Pair creation of bosons on a graph of five sites and seven bonds

The a are boson annihilation operators. Enclose the lowest eigenvalue E₀ of
  (a) H = 8a₁†a₁ + 8a₂†a₂ + 8a₃†a₃ + 8a₄†a₄ + 8a₅†a₅ + (a₁a₂ − 2a₁a₃ + a₁a₄ + a₂a₃ + a₂a₄ + a₃a₄ − 2a₄a₅ + h.c.)
  (b) H = 8a₁†a₁ + 8a₂†a₂ + 8a₃†a₃ + 8a₄†a₄ + 8a₅†a₅ + (a₁a₂ + a₁a₃ + a₁a₄ + a₂a₃ + a₂a₄ + a₃a₄ + a₄a₅ + h.c.)
  (c) H = 6a₁†a₁ + 6a₂†a₂ + 6a₃†a₃ + 6a₄†a₄ + 6a₅†a₅ + (a₁a₂ + a₁a₃ + a₁a₄ + a₂a₃ + a₂a₄ + a₃a₄ + a₄a₅ + h.c.)

Bounds are rounded outwards (lower ones down, upper ones up). Percentages come from the rounded numbers as printed.

(a) Write |A|² for A†A, and share each pair term between the squares of its two sites:
  |14a₁ + a₂† − 2a₃† + a₄†|² = 6 + 196a₁†a₁ + a₂†a₂ + 4a₃†a₃ + a₄†a₄ + (14a₁a₂ − 28a₁a₃ + 14a₁a₄ − 2a₃†a₂ + a₄†a₂ − 2a₄†a₃ + h.c.)
  |a₁† + 14a₂ + a₃† + a₄†|² = 3 + a₁†a₁ + 196a₂†a₂ + a₃†a₃ + a₄†a₄ + (14a₁a₂ + a₃†a₁ + a₄†a₁ + 14a₂a₃ + 14a₂a₄ + a₄†a₃ + h.c.)
  |−2a₁† + a₂† + 14a₃ + a₄†|² = 6 + 4a₁†a₁ + a₂†a₂ + 196a₃†a₃ + a₄†a₄ − (2a₂†a₁ + 28a₁a₃ + 2a₄†a₁ − 14a₂a₃ − a₄†a₂ − 14a₃a₄ + h.c.)
  |a₁† + a₂† + a₃† + 14a₄ − 2a₅†|² = 7 + a₁†a₁ + a₂†a₂ + a₃†a₃ + 196a₄†a₄ + 4a₅†a₅ + (a₂†a₁ + a₃†a₁ + 14a₁a₄ − 2a₅†a₁ + a₃†a₂ + 14a₂a₄ − 2a₅†a₂ + 14a₃a₄ − 2a₅†a₃ − 28a₄a₅ + h.c.)
  |−a₄† + 7a₅|² = 1 + a₄†a₄ + 49a₅†a₅ − (7a₄a₅ + h.c.)
Subtracting these from H with weights 1/28, 1/28, 1/28, 1/28, 1/7 leaves R, where
  28R = −26 + 22a₁†a₁ + 25a₂†a₂ + 22a₃†a₃ + 21a₄†a₄ + 24a₅†a₅ + (a₂†a₁ − 2a₃†a₁ + a₄†a₁ + 2a₅†a₁ + a₃†a₂ − 2a₄†a₂ + 2a₅†a₂ + a₄†a₃ + 2a₅†a₃ + h.c.).
Its quadratic part is diagonally dominant, hence nonnegative, so E₀ ≥ −13/14 ≥ −0.9286.

For an upper bound, take (16 − a₁†a₂† + 2a₁†a₃† − a₁†a₄† − a₂†a₃† − a₂†a₄† − a₃†a₄† + 2a₄†a₅†)|0⟩. With amplitudes v₀ and vᵢⱼ, pair couplings g and frequencies ω, the energy is 2v₀Σ gᵢⱼvᵢⱼ + Σ (ωᵢ + ωⱼ)vᵢⱼ² over the squared norm. So ⟨H⟩ = [32·(−13) + 16 + 16·4 + 16 + 16 + 16 + 16 + 16·4]/269 = −208/269 ≤ −0.7732.

Hence −0.9286 ≤ E₀ ≤ −0.7732, a gap of 20% of the trial energy's depth below the vacuum (at 0). Numerically (uncertified) E₀ ≈ −0.8379, so the lower bound has 58% of the slack.

(b) Take
  |14a₁ + a₂† + a₃† + a₄†|² = 3 + 196a₁†a₁ + a₂†a₂ + a₃†a₃ + a₄†a₄ + (14a₁a₂ + 14a₁a₃ + 14a₁a₄ + a₃†a₂ + a₄†a₂ + a₄†a₃ + h.c.)
  |a₁† + 14a₂ + a₃† + a₄†|² = 3 + a₁†a₁ + 196a₂†a₂ + a₃†a₃ + a₄†a₄ + (14a₁a₂ + a₃†a₁ + a₄†a₁ + 14a₂a₃ + 14a₂a₄ + a₄†a₃ + h.c.)
  |a₁† + a₂† + 14a₃ + a₄†|² = 3 + a₁†a₁ + a₂†a₂ + 196a₃†a₃ + a₄†a₄ + (a₂†a₁ + 14a₁a₃ + a₄†a₁ + 14a₂a₃ + a₄†a₂ + 14a₃a₄ + h.c.)
  |a₁† + a₂† + a₃† + 14a₄ + a₅†|² = 4 + a₁†a₁ + a₂†a₂ + a₃†a₃ + 196a₄†a₄ + a₅†a₅ + (a₂†a₁ + a₃†a₁ + 14a₁a₄ + a₅†a₁ + a₃†a₂ + 14a₂a₄ + a₅†a₂ + 14a₃a₄ + a₅†a₃ + 14a₄a₅ + h.c.)
  |a₄† + 14a₅|² = 1 + a₄†a₄ + 196a₅†a₅ + (14a₄a₅ + h.c.)
Subtracting these from H with weights 1/28, 1/28, 1/28, 1/28, 1/28 leaves R, where
  28R = −14 + 25a₁†a₁ + 25a₂†a₂ + 25a₃†a₃ + 24a₄†a₄ + 27a₅†a₅ − (2a₂†a₁ + 2a₃†a₁ + 2a₄†a₁ + a₅†a₁ + 2a₃†a₂ + 2a₄†a₂ + a₅†a₂ + 2a₄†a₃ + a₅†a₃ + h.c.).
Its quadratic part is diagonally dominant, hence nonnegative, so E₀ ≥ −1/2 = −0.5.

For an upper bound, take (16 − a₁†a₂† − a₁†a₃† − a₁†a₄† − a₂†a₃† − a₂†a₄† − a₃†a₄† − a₄†a₅†)|0⟩. So ⟨H⟩ = [32·(−7) + 16 + 16 + 16 + 16 + 16 + 16 + 16]/263 = −112/263 ≤ −0.4258.

Hence −0.5 ≤ E₀ ≤ −0.4258, a gap of 17% of the trial energy's depth below the vacuum (at 0). Numerically E₀ ≈ −0.4504, so the lower bound has 67% of the slack.

(c) Take
  |10a₁ + a₂† + a₃† + a₄†|² = 3 + 100a₁†a₁ + a₂†a₂ + a₃†a₃ + a₄†a₄ + (10a₁a₂ + 10a₁a₃ + 10a₁a₄ + a₃†a₂ + a₄†a₂ + a₄†a₃ + h.c.)
  |a₁† + 10a₂ + a₃† + a₄†|² = 3 + a₁†a₁ + 100a₂†a₂ + a₃†a₃ + a₄†a₄ + (10a₁a₂ + a₃†a₁ + a₄†a₁ + 10a₂a₃ + 10a₂a₄ + a₄†a₃ + h.c.)
  |a₁† + a₂† + 10a₃ + a₄†|² = 3 + a₁†a₁ + a₂†a₂ + 100a₃†a₃ + a₄†a₄ + (a₂†a₁ + 10a₁a₃ + a₄†a₁ + 10a₂a₃ + a₄†a₂ + 10a₃a₄ + h.c.)
  |a₁† + a₂† + a₃† + 10a₄ + a₅†|² = 4 + a₁†a₁ + a₂†a₂ + a₃†a₃ + 100a₄†a₄ + a₅†a₅ + (a₂†a₁ + a₃†a₁ + 10a₁a₄ + a₅†a₁ + a₃†a₂ + 10a₂a₄ + a₅†a₂ + 10a₃a₄ + a₅†a₃ + 10a₄a₅ + h.c.)
  |a₄† + 10a₅|² = 1 + a₄†a₄ + 100a₅†a₅ + (10a₄a₅ + h.c.)
Subtracting these from H with weights 1/20, 1/20, 1/20, 1/20, 1/20 leaves R, where
  20R = −14 + 17a₁†a₁ + 17a₂†a₂ + 17a₃†a₃ + 16a₄†a₄ + 19a₅†a₅ − (2a₂†a₁ + 2a₃†a₁ + 2a₄†a₁ + a₅†a₁ + 2a₃†a₂ + 2a₄†a₂ + a₅†a₂ + 2a₄†a₃ + a₅†a₃ + h.c.).
Its quadratic part is diagonally dominant, hence nonnegative, so E₀ ≥ −7/10 = −0.7.

For an upper bound, take (12 − a₁†a₂† − a₁†a₃† − a₁†a₄† − a₂†a₃† − a₂†a₄† − a₃†a₄† − a₄†a₅†)|0⟩. So ⟨H⟩ = [24·(−7) + 12 + 12 + 12 + 12 + 12 + 12 + 12]/151 = −84/151 ≤ −0.5562.

Hence −0.7 ≤ E₀ ≤ −0.5562, a gap of 26% of the trial energy's depth below the vacuum (at 0). Numerically E₀ ≈ −0.6159, so the lower bound has 58% of the slack.